Bounding H² instead of H: the Majorana–Hubbard model on a graph of six sites and seven bonds

The γᵢ are Hermitian, with γᵢγⱼ + γⱼγᵢ = 2δᵢⱼ, and act on 8 states, of both fermion parities. A string is a Hermitian product such as iγ₁γ₂, and squares to 1. Enclose the lowest eigenvalue E₀ of
  H = −iγ₁γ₂ + iγ₁γ₃ + iγ₂γ₃ + iγ₃γ₄ + iγ₃γ₅ + 3iγ₄γ₆ + 3iγ₅γ₆ + 2γ₃γ₄γ₅γ₆

Bounds are rounded outwards (lower ones down, upper ones up). Percentages come from the rounded numbers as printed.

A sum Σ aP of mutually anticommuting strings squares to Σ a², so it is at least −√(Σ a²). Splitting the terms into such groups,
  iγ₁γ₃ + iγ₂γ₃ + 2γ₃γ₄γ₅γ₆ ≥ −√(1 + 1 + 4) = −√6
  iγ₃γ₄ + iγ₃γ₅ ≥ −√(1 + 1) = −√2
  3iγ₄γ₆ + 3iγ₅γ₆ ≥ −√(9 + 9) = −3√2
  −iγ₁γ₂ ≥ −1
and E₀ ≥ −1 − 4√2 − √6 ≥ −9.1064.

In H², only commuting pairs leave cross terms:
  2(−iγ₁γ₂)(iγ₃γ₄) = 2γ₁γ₂γ₃γ₄
  2(−iγ₁γ₂)(iγ₃γ₅) = 2γ₁γ₂γ₃γ₅
  2(−iγ₁γ₂)(3iγ₄γ₆) = 6γ₁γ₂γ₄γ₆
  2(−iγ₁γ₂)(3iγ₅γ₆) = 6γ₁γ₂γ₅γ₆
  2(−iγ₁γ₂)(2γ₃γ₄γ₅γ₆) = −4iγ₁γ₂γ₃γ₄γ₅γ₆
  2(iγ₁γ₃)(3iγ₄γ₆) = −6γ₁γ₃γ₄γ₆
  2(iγ₁γ₃)(3iγ₅γ₆) = −6γ₁γ₃γ₅γ₆
  2(iγ₂γ₃)(3iγ₄γ₆) = −6γ₂γ₃γ₄γ₆
  2(iγ₂γ₃)(3iγ₅γ₆) = −6γ₂γ₃γ₅γ₆
  2(iγ₃γ₄)(3iγ₅γ₆) = −6γ₃γ₄γ₅γ₆
  2(iγ₃γ₄)(2γ₃γ₄γ₅γ₆) = −4iγ₅γ₆
  2(iγ₃γ₅)(3iγ₄γ₆) = 6γ₃γ₄γ₅γ₆
  2(iγ₃γ₅)(2γ₃γ₄γ₅γ₆) = 4iγ₄γ₆
  2(3iγ₄γ₆)(2γ₃γ₄γ₅γ₆) = 12iγ₃γ₅
  2(3iγ₅γ₆)(2γ₃γ₄γ₅γ₆) = −12iγ₃γ₄
So H² = 27 + 2γ₁γ₂γ₃γ₄ + 2γ₁γ₂γ₃γ₅ + 6γ₁γ₂γ₄γ₆ + 6γ₁γ₂γ₅γ₆ − 4iγ₁γ₂γ₃γ₄γ₅γ₆ − 6γ₁γ₃γ₄γ₆ − 6γ₁γ₃γ₅γ₆ − 6γ₂γ₃γ₄γ₆ − 6γ₂γ₃γ₅γ₆ − 4iγ₅γ₆ + 4iγ₄γ₆ + 12iγ₃γ₅ − 12iγ₃γ₄. Shifting H cancels iγ₃γ₅: (H − 6)² = 63 − 12iγ₂γ₃ − 12iγ₁γ₃ + 2γ₁γ₂γ₃γ₄ + 2γ₁γ₂γ₃γ₅ + 6γ₁γ₂γ₄γ₆ + 6γ₁γ₂γ₅γ₆ − 4iγ₁γ₂γ₃γ₄γ₅γ₆ + 12iγ₁γ₂ − 6γ₁γ₃γ₄γ₆ − 6γ₁γ₃γ₅γ₆ − 6γ₂γ₃γ₄γ₆ − 6γ₂γ₃γ₅γ₆ − 24γ₃γ₄γ₅γ₆ − 40iγ₅γ₆ − 24iγ₃γ₄ − 32iγ₄γ₆.

Grouping again,
  12iγ₁γ₂ − 6γ₁γ₃γ₄γ₆ − 6γ₂γ₃γ₄γ₆ ≤ √(144 + 36 + 36) = 6√6
  −12iγ₁γ₃ − 12iγ₂γ₃ − 24iγ₃γ₄ + 6γ₁γ₂γ₄γ₆ ≤ √(144 + 144 + 576 + 36) = 30
  2γ₁γ₂γ₃γ₅ + 6γ₁γ₂γ₅γ₆ ≤ √(4 + 36) = 2√10
  −32iγ₄γ₆ − 40iγ₅γ₆ ≤ √(1024 + 1600) = 8√41
  −6γ₁γ₃γ₅γ₆ − 6γ₂γ₃γ₅γ₆ − 24γ₃γ₄γ₅γ₆ ≤ √(36 + 36 + 576) = 18√2
  2γ₁γ₂γ₃γ₄ − 4iγ₁γ₂γ₃γ₄γ₅γ₆ ≤ 6 (term by term)
Thus (H − 6)² ≤ 99 + 18√2 + 6√6 + 2√10 + 8√41 and E₀ ≥ −8.0251.

For an upper bound, start from the state with iγ₁γ₂ = 1, iγ₃γ₄ = iγ₅γ₆ = −1. With c = cos θ and s = sin θ, U = exp(iθG/2) has U†PU = cP + i·sPG if P anticommutes with G. Apply U in turn for
  G = iγ₃γ₆, c₁ = 15/17, s₁ = −8/17
  G = iγ₂γ₃, c₂ = 24/25, s₂ = −7/25
  G = iγ₁γ₃, c₃ = 24/25, s₃ = 7/25
Only products of the fixed strings have nonzero means in the starting state, so ⟨iγ₁γ₂⟩ = c₂c₃ = 576/625, ⟨iγ₁γ₃⟩ = s₂ = −7/25, ⟨iγ₂γ₃⟩ = −c₂s₃ = −168/625, ⟨iγ₃γ₄⟩ = −c₁c₂c₃ = −1728/2125, ⟨iγ₃γ₅⟩ = −s₁c₂c₃ = 4608/10625, ⟨iγ₄γ₆⟩ = s₁ = −8/17, ⟨iγ₅γ₆⟩ = −c₁ = −15/17, ⟨γ₃γ₄γ₅γ₆⟩ = −c₂c₃ = −576/625. This gives ⟨H⟩ = −576/625 − 7/25 − 168/625 − 1728/2125 + 4608/10625 + 3·(−8/17) + 3·(−15/17) + 2·(−576/625) ≤ −7.7519.

Hence −8.0251 ≤ E₀ ≤ −7.7519, a gap of 3.5% of the trial energy's depth below the spectrum's mean (at 0). Numerically (uncertified) E₀ ≈ −7.7713, so the lower bound has 93% of the slack.